Making a bootstrap see the offset charge of a circuit of four Josephson junctions on three islands

Superconducting islands 1, 2 and 3 and the ground, 0, are joined by the junctions 1–2 (area 0.5), 2–0, 2–3 (flux phase π) and 3–0. A junction of the default area, 1, has capacitance C and Josephson energy 1, in units of e²/2C. A further capacitance C joins each of 1–0, 2–0 and 3–0. H = 4(n − g)ᵀc⁻¹(n − g) + V, where c is the capacitance matrix in units of C, nⱼ = −i ∂/∂φⱼ counts Cooper pairs, with no cut-off, the offset charges are g = (0.5, 0.5, 0.5), and
  V = −cos φ₂ − cos φ₃ − 0.5 cos(φ₁ − φ₂) + cos(φ₂ − φ₃).
Bound the ground energy E₀.

Bounds, including those on the charging energy, ε and the shift, are rounded outwards (lower ones down, upper ones up). Gaps and percentages come from the printed numbers.

Here c = [1.5, −0.5, 0; −0.5, 3.5, −1; 0, −1, 3], so the charging energy at g = 0 is (76n₁² + 24n₁n₂ + 8n₁n₃ + 36n₂² + 24n₂n₃ + 40n₃²)/27. With the offsets it is (76n₁² + 24n₁n₂ + 8n₁n₃ + 36n₂² + 24n₂n₃ + 40n₃² − 92n₁ − 60n₂ − 56n₃ + 52)/27. With uⱼ = exp(iφⱼ), n − g has the same commutators as n, so squares alone can't prove more than the ground energy at g = 0. But charges are integers, which makes each of these products P nonnegative:
  n₁(n₁ − 1), n₂(n₂ − 1), n₃(n₃ − 1), (n₁ + n₂ − 1)(n₁ + n₂ − 2), (n₁ + n₃ − 1)(n₁ + n₃ − 2), (n₂ + n₃ − 1)(n₂ + n₃ − 2), (n₁ − n₃)(n₁ − n₃ − 1), (n₁ − n₂)(n₁ − n₂ − 1), (n₂ − n₃)(n₂ − n₃ − 1), (n₁ + n₂ + n₃ − 1)(n₁ + n₂ + n₃ − 2)

Subtracting
  2.3n₁(n₁ − 1) + 0.1n₂(n₂ − 1) + 0.9n₃(n₃ − 1)
leaves the charging energy (139n₁² + 240n₁n₂ + 80n₁n₃ + 333n₂² + 240n₂n₃ + 157n₃² − 299n₁ − 573n₂ − 317n₃ + 520)/270, which is at least 0.825 for all real n. Its offset can only raise the energy, so E₀ ≥ 0.825 + min ε, where ε is the local energy of any exp F under (139n₁² + 240n₁n₂ + 80n₁n₃ + 333n₂² + 240n₂n₃ + 157n₃²)/270 + V. Take
  F = 0.42 cos φ₂ + 0.53 cos φ₃ + 0.31 cos(φ₁ − φ₂) − 0.45 cos(φ₂ − φ₃)
  ∂₁F = −0.31 sin(φ₁ − φ₂)
  ∂₂F = −0.42 sin φ₂ + 0.31 sin(φ₁ − φ₂) + 0.45 sin(φ₂ − φ₃)
  ∂₃F = −0.53 sin φ₃ − 0.45 sin(φ₂ − φ₃)
  ε = (−1757627 − 554652 cos φ₁ − 2426310 cos φ₂ − 2930660 cos φ₃ + 371070 cos(φ₁ − φ₃) − 1261600 cos(φ₁ − φ₂) + 587412 cos 2φ₂ + 534240 cos(φ₂ + φ₃) + 2615760 cos(φ₂ − φ₃) + 441013 cos 2φ₃ − 262880 cos(φ₁ − φ₂ + φ₃) + 262880 cos(φ₁ − φ₂ − φ₃) + 554652 cos(φ₁ − 2φ₂) − 805140 cos(2φ₂ − φ₃) − 176490 cos(φ₂ − 2φ₃) + 222952 cos(2φ₁ − 2φ₂) − 371070 cos(φ₁ − 2φ₂ + φ₃) + 506250 cos(2φ₂ − 2φ₃))/5400000
A sum of squares proves ε ≥ −1.16, so E₀ ≥ −0.335. On the charge states (0, 0, 0), (0, 1, 0), (0, 1, 1), (1, 0, 0), (1, 0, 1), (1, 1, 1),
  H = [52/27, −0.5, 0, 0, 0, 0; −0.5, 28/27, −0.5, −0.25, 0, 0; 0, −0.5, 4/3, 0, −0.25, 0; 0, −0.25, 0, 4/3, −0.5, 0; 0, 0, −0.25, −0.5, 28/27, −0.5; 0, 0, 0, 0, −0.5, 52/27],
and the vector (0.31, 1, 0.74, 0.74, 1, 0.31) gives E₀ ≤ 0.33.

Level L imposes ⟨O†O⟩ ≥ 0 on products of up to L of V's exponentials, or up to L − 1 and one charge, and ⟨O†PO⟩ ≥ 0 on products of up to L − 1. The duals are checked exactly. The gap is the distance to the best upper bound, relative to the shift E₀(g) − E₀(0) ≈ 0.741.

L | free moments | lower bound without P | with P | gap | seconds
1 | 38 | −0.79 | −0.26 | 0.59 | 0.06
2 | 340 | −0.5703 | 0.1282 | 0.066 | 7

A trial state with all |nⱼ| ≤ 9 gives E₀ ≤ 0.177. At g = 0, the last bound without P and a similar trial state put E₀(0) in [−0.5703, −0.5647], so the shift lies in [0.6929, 0.7473].

kept at level 2 (selected cases) | lower bound | part of the full gain
no P | −0.5703 | 0%
only ⟨P⟩ ≥ 0 | −0.0145 | 79.6%
only single islands' P | 0.1161 | 98.3%
only P = n₁(n₁ − 1) | −0.0688 | 71.8%
only P = n₂(n₂ − 1) | −0.4576 | 16.1%
only P = n₃(n₃ − 1) | −0.4154 | 22.2%
only P = (n₁ + n₂ − 1)(n₁ + n₂ − 2) | −0.5703 | 0%
only P = (n₁ + n₃ − 1)(n₁ + n₃ − 2) | −0.5703 | 0%
only P = (n₂ + n₃ − 1)(n₂ + n₃ − 2) | −0.5703 | 0%
only P = (n₁ + n₂ + n₃ − 1)(n₁ + n₂ + n₃ − 2) | −0.4918 | 11.2%
everything | 0.1282 | 100%

The last optimum without P has ⟨n⟩ = g, and its least ⟨P⟩ is ⟨n₁(n₁ − 1)⟩ = −0.24, which no integer charge allows.

As the first offset varies, with the products P shifted to follow it:

g₁ | E₀, from level 2 and a trial state
0 | [−0.299, −0.254]
0.1 | [−0.277, −0.232]
0.2 | [−0.209, −0.167]
0.3 | [−0.099, −0.059]
0.4 | [0.040, 0.081]